Stability against breakup of charges (+4, −3, −3, +3) of masses (∞, 2, 2, 1)

Four point charges move in continuous three-dimensional space, with H = Σ pᵢ²/2mᵢ + Σᵢ<ⱼ qᵢqⱼ/rᵢⱼ and ħ = 1. Particles 1 to 4 have charges +4, −3, −3, +3 and masses ∞, 2, 2, 1. E is the bottom of the spectrum, with identical particles symmetric in space. Labels such as 12 name groups of particles. Is there a bound state, and by how much?

All bounds are rounded outwards (lower ones down, upper ones up), with T and the required −V rounded up. Percentages come from the printed numbers and, except the first trial function's, are rounded down.

By the HVZ theorem the continuum starts at the lowest breakup into two fragments. A trial energy proves binding only against lower bounds on those. A fragment with no attraction counts as 0, and a pair with attraction −g/r and ν = 1/mᵢ + 1/mⱼ has −g²/(2ν). Triples are bounded below by a verified local energy (Barta) or by their pairs. Upper bounds come from Gaussians or from their own breakups. Rounded outwards:
12, 13: g = 12, ν = 0.5, energy −144
24, 34: g = 9, ν = 1.5, energy −27
123: [−178.376, −177.696], at least 23% below its pair 12
124, 134: [−144.235, −144.000], not shown to be below its pair 12
234: [−28.732, −28.567], at least 5.8% below its pair 24

The breakups, up to symmetry, are:
fragments | their charges | energy
123 + 4 | −2, +3 | [−178.376, −177.696]
12 + 34 | +1, 0 | −171
124 + 3 | +4, −3 | [−144.235, −144.000]
234 + 1 | −3, +4 | [−28.732, −28.567]
14 + 23 | +7, −6 | 0
The lowest is 123 + 4. If the lowest breakup has oppositely charged fragments, their 1/r tail binds them. So it's enough to get below the breakups whose fragments aren't oppositely charged, which lie at or above −171.000 (12 + 34). The fragments 123 + 4 already do, so the system is bound whatever a trial function gives.

A first trial function is exp(−Σ aᵢⱼrᵢⱼ²), with a₁₂ = a₁₃ = 88, a₂₄ = a₃₄ = 2.6 and the rest zero. Its kinetic energy is (3/2)Σaν ≈ (3/2)(2 × 88 × 0.5 + 2 × 2.6 × 1.5) ≈ 143.7. Each ⟨1/r⟩ is √(8/(πΩ)), where Ω is the pair's resistance in a network of conductances aᵢⱼ: Ω₁₂ = Ω₁₃ = 0.01120, Ω₁₄ = 0.1980, Ω₂₃ = 0.02208, Ω₂₄ = Ω₃₄ = 0.1978. The potential energy is −24 × 15.08 + 12 × 3.586 + 9 × 10.74 − 18 × 3.588 ≈ −286.8. The total, about −143.1, is 20% short of −178.376.

Sums of such Gaussians, symmetrized and with every aᵢⱼ locally optimized as a random search adds terms, under a growing cap on their widths, give in ball arithmetic the upper bounds U. Margins are relative, and rounded down.
Gaussians | U | margin below −178.376 | below −177.696 (no proof) | seconds
1 | −166.5 | −6.66% | −6.31% | 0.02
3 | −186.4 | 4.49% | 4.89% | 0.06
8 | −190.7 | 6.90% | 7.31% | 0.2
20 | −192.486 | 7.91% | 8.32% | 0.6
60 | −192.817 | 8.09% | 8.50% | 2.1
200 | −192.839 | 8.10% | 8.52% | 9.5

U first passes −178.376 with three Gaussians. The system is bound, by at least 14.4. A separate splitting of H into triples gives E ≥ −203.15, so the binding energy is at most 25.5.

In the last trial state (⟨1/r⟩ is rounded so as to raise the energy, and ⟨r⟩ is uncertified):
pairs | qᵢqⱼ | ⟨1/r⟩ | ⟨r⟩ | ⟨r⟩ of the pair alone
12, 13 | −12 | 18.434 | 0.0891 | 0.0625
14 | +12 | 4.3566 | 0.311 | –
23 | +9 | 9.6116 | 0.139 | –
24, 34 | −9 | 4.5573 | 0.314 | 0.250
Its potential energy is thus V ≤ −385.66, and its kinetic energy is found to be T ≤ 180.56/m₂ + 180.56/m₃ + 12.282/m₄. For other masses the same state, best dilated, gives E ≤ −V²/(4T). That proves binding if it's below each breakup whose fragments don't have opposite charges, since a 1/r tail binds any that do. For example:
change | T | E ≤ | those breakups ≥ | verdict
m₂ × 0.5 | 283.13 | −131.32 | −164.25 (13 + 24) | undecided
m₂ × 0.9 | 202.88 | −183.27 | −170.04 (13 + 24) | bound
m₂ × 1.1 | 184.64 | −201.38 | −185.40 (12 + 34) | bound
m₂ × 2 | 147.71 | −251.73 | −315.00 (12 + 34) | undecided
m₄ × 0.5 | 205.13 | −181.26 | −160.20 (12 + 34) | bound
m₄ × 0.9 | 194.21 | −191.45 | −169.14 (12 + 34) | bound
m₄ × 1.1 | 191.73 | −193.93 | −172.75 (12 + 34) | bound
m₄ × 2 | 186.71 | −199.15 | −184.50 (12 + 34) | bound
m₂ and m₃ × 0.5 | 373.41 | −99.57 | −92.25 (12 + 34) | bound
m₂ and m₃ × 0.9 | 212.91 | −174.64 | −155.64 (12 + 34) | bound
m₂ and m₃ × 1.1 | 176.43 | −210.75 | −186.25 (12 + 34) | bound
m₂ and m₃ × 2 | 102.57 | −362.51 | −320.40 (12 + 34) | bound
At the original masses it's enough that −V ≥ 370.95 > √(4 × 192.85 × 178.376). The repulsions add up to at most 138.8 and can only raise thresholds, so they could all be 10% stronger.